Saturation field of competing exchange on the stacked prismatic pentagonal lattice, J = (1, 1, 1, 1, −2)

Spins 1/2 sit on the infinite stacked prismatic pentagonal lattice (identical layers directly above each other). Its 3D cell has three sites (A, B1, B2), and B2(−1,0,0) is B2 shifted by (−1,0,0) cells. Each cell's eight bonds form five symmetry classes:
class 1, J₁ = 1: B1–B2, B1–B2(−1,0,0) (in a layer, making chains)
class 2, J₂ = 1: A–B1, A–B2(0,−1,0) (in a layer, making three-site paths)
class 3, J₃ = 1: A–A(1,0,0) (in a layer, making chains)
class 4, J₄ = 1: B1–B1(0,0,1), B2–B2(0,0,1) (between layers, making chains)
class 5, J₅ = −2: A–A(0,0,1) (between layers, making chains)
H = Σ J Sᵢ·Sⱼ − h Σ Sᶻᵢ counts each bond once, with ħ = 1. Bound h*, the least h at which the fully polarized state is a ground state.

Bounds are rounded outwards (lower ones down, upper ones up). Gaps come from the printed bounds.

Let p₁, p₂, p₃, p₄, p₅ average the singlet projector Π = 1/4 − S·S by class, and n average ν = 1/2 − Sᶻ. A cell's energy exceeds the polarized state's by −2p₁ − 2p₂ − p₃ − 2p₄ + 2p₅ + 3hn. Since 0 ≤ Πᵢⱼ ≤ νᵢ + νⱼ, and the antiferromagnetic couplings sum to 4 at A and 5 at B1, h* ≤ 5.

Give a magnon, or one flipped spin, the amplitudes u = 1, −7, 7 on A, B1, B2, changing sign with each step along the second or third axis. A bond's Π is then (Δu)²/2, and by class Σ(Δu)² is 2 × 14² = 392, 2 × 8² = 128, 0, 2 × 14² = 392 and 4. So h* ≥ (392 + 128 + 392 − 2 × 4)/(2 × 99) = 452/99 > 4.565.

This optimized state lies below the polarized one for h under its entry, by interval arithmetic.
state | h* ≥
one magnon, with Bloch phases (0°, 180°, 180°) per cell | 4.566
A search for compact bound states of two, three or four magnons found none that beats one magnon.

Spread the coefficients of −2p₁ − 2p₂ − p₃ − 2p₄ + 2p₅ + 3hn over a cluster to make an operator W, perhaps with added terms whose weights cancel over equivalent places. If W ≥ 0, then summing its symmetry copies shows that no state lies below the polarized one, so h* ≤ h. Here is one of 12 clusters tried with tuned weights, the best trade-off of bound and simplicity in its size range:
I, a class-4 bond with six of its eight neighbours and four further sites: B1, B1(0,0,1), B1(0,0,−1), B1(0,0,2), B2, B2(−1,0,0), B2(0,0,1), B2(−1,0,1), A(0,1,0), A(−1,1,0), A(0,1,1), A(−1,1,1)
The table has the best h at which a search by Newton's method certified each, to 0.001, with the number of free weights in brackets.
cluster | sites | equal weights | tuned weights | added pair terms | gap relative to 4.566 | seconds
I | 12 | 5.597 | 4.567 (4) | 4.567 (12) | 0.022% | 2

At h = 4.57, number the sites of I from 1 to 12 and share out these weights evenly:
Π, class 1, total −2: −2 over 1–5, 1–6, 2–7, 2–8
Π, class 2, total −2: −2 over 5–9, 6–10, 7–11, 8–12
Π, class 3, total −1: −1 over 9–10, 11–12
Π, class 4, total −2: 0.23 over 1–2; −1.28 over 1–3, 2–4; −0.95 over 5–7, 6–8
Π, class 5, total 2: 2 over 9–11, 10–12
ν, A sites, total 4.57: 4.57 over 9, 10, 11, 12
ν, B sites, total 9.14: 2.82 over 1, 2; 1.29 over 3, 4; 5.03 over 5, 6, 7, 8
With 1 to 6 flipped spins, W's lowest levels are 0.00096, 0.036, 0.39, 0.80, 1.4, 2.3, and no other sector of flipped spins goes below the least of them. Interval Cholesky factorization proves W ≥ 0.00096 outside the polarized state, where it vanishes, so h* ≤ 4.57. The table's 4.567 comes from a separate certificate at that h, with the weights tuned to seven decimals.

The best upper bound is the table's entry for I with tuned weights, whose certificate isn't printed. So 4.566 ≤ h* ≤ 4.567. The two sides are only 0.001 apart.